An electron in a hard sphere with an electric field

In atomic units and without spin, H = ½p² + 30z in the continuum ball r < 1, with ψ = 0 at its wall. Enclose E, the lowest level with L_z = 2. Levels are counted within that sector.

Bounds are rounded outwards (lower ones and floors down, upper ones up). Gaps come from the printed numbers.

Split off U = 30z, which is at least −30 in the ball. The rest separates, and local energies bound its first levels:
level | orbital | at least | with U = −30
1 | 3d | 16.60 | −13.40
2 | 4f | 24.41 | −5.59
3 | 5g | 33.47 | 3.47
4 | 4d | 41.35 | 11.35
5 | 6h | 43.76 | 13.76
6 | 5f | 54.25 | 24.25
7 | 7i | 55.25 | 25.25
8 | 8k | 67.94 | 37.94

Try f = r²(1 − r)Y(2, 2), where Y(ℓ, m) are normalized spherical harmonics with Condon–Shortley signs.
  zY(2, 2) = r[(√7/7)Y(3, 2)], and ⟨r⟩ = 7/10.
With ⟨½p²⟩ = 18, E ≤ 18, and the variance is 195.1. Temple's bound E ≥ ⟨H⟩ − variance/(ρ − ⟨H⟩) needs a floor ρ under level 2 but above ⟨H⟩, and −5.59 is too low.

To raise it, replace U by sU − 30(1 − s), so that every level rises with s. A floor ρ for one level then stays valid at larger s. There, each negative root of (H − ρ)v = μ(H − ρ)²v in a basis gives a floor ρ + 1/μ for one of the levels below (Lehmann). With 105 polynomials, and each s chosen beforehand from their Ritz values:
s | floor used | new floors, from level 1 | seconds, given the matrices
0.4 | 37.94 for level 8 | −2.51, 6.01, 15.32, 22.90, 25.71, 36.05, 37.25 | 0.004
0.7 | 36.05 for level 6 | 4.41, 14.10, 23.95, 30.99, 34.59 | 0.004
0.8 | 34.59 for level 5 | 6.53, 16.67, 26.75, 33.58 | 0.004
1 | 33.58 for level 4 | 10.54, 21.61, 32.24 | 0.004
With ρ = 21.61 as the floor for level 2, the single function f gives E ≥ 18.000 − 195.1/3.61 ≥ −37. Four orthogonal functions, each normalized, do better:
function | row of H | row of H² | coefficient
r²(1 − r)Y(2, 2) | 18.00, 8.09, 0, 0 | 519.1, 389.4, 162.1, 80.5 | 5
r³(1 − r)Y(3, 2) | 8.09, 27.50, 11.45, 9.94 | 389.4, 1304.5, 2112.3, 698.1 | −4
r³(1 − r)(r − 3/4)Y(3, 2) | 0, 11.45, 67.17, 2.96 | 162.1, 2112.3, 8730.0, 592.1 | 1
r⁴(1 − r)Y(4, 2) | 0, 9.94, 2.96, 39.00 | 80.5, 698.1, 592.1, 2611.1 | 1
That mixture has ⟨H⟩ ≈ 507.37/43 ≈ 11.80, ⟨H²⟩ ≈ 10741.6/43 ≈ 249.8 and variance 111, so 0 ≤ E ≤ 12.

Lehmann's lower bound is Temple's for the best mixture. Here it and Ritz's upper bound use polynomials in r, x, y and z that vanish at the wall, and Δ ≈ 11.1 is the distance to level 2.
degree | functions | Lehmann from 21.61 | Ritz | gap/Δ | seconds, given the matrices
3 | 1 | −37 | 19 | 5.0 | 0.003
4 | 3 | 7.5 | 12.9 | 0.49 | 0.003
5 | 6 | 10.29 | 11.10 | 0.073 | 0.003
6 | 10 | 10.50 | 10.64 | 0.013 | 0.003
7 | 15 | 10.539 | 10.556 | 0.0015 | 0.003
9 | 28 | 10.54626 | 10.54641 | 1.4e-5 | 0.003
11 | 45 | 10.5463639 | 10.5463665 | 2.3e-7 | 0.004
The first floor, −5.59, is below E itself.

The best function has ⟨z⟩ ≈ −0.353 (f has 0), and its largest weights are 0.5525 on Y(2, 2), 0.3580 on Y(3, 2), 0.0801 on Y(4, 2), 0.0088 on Y(5, 2) and 5.6e-4 on Y(6, 2) (uncertified).

Scaling the applied field:
factor | steps in s | level 2's floor before | after | lower | upper
0.1 | 1 | 21.41 | 24.39 | 16.5369 | 16.5370
0.3 | 1 | 15.41 | 24.19 | 15.9746 | 15.9747
0.7 | 4 | 3.41 | 23.10 | 13.4125 | 13.4126
1 | 4 | −5.59 | 21.61 | 10.5463 | 10.5464
1.3 | 5 | −14.59 | 19.56 | 7.1076 | 7.1077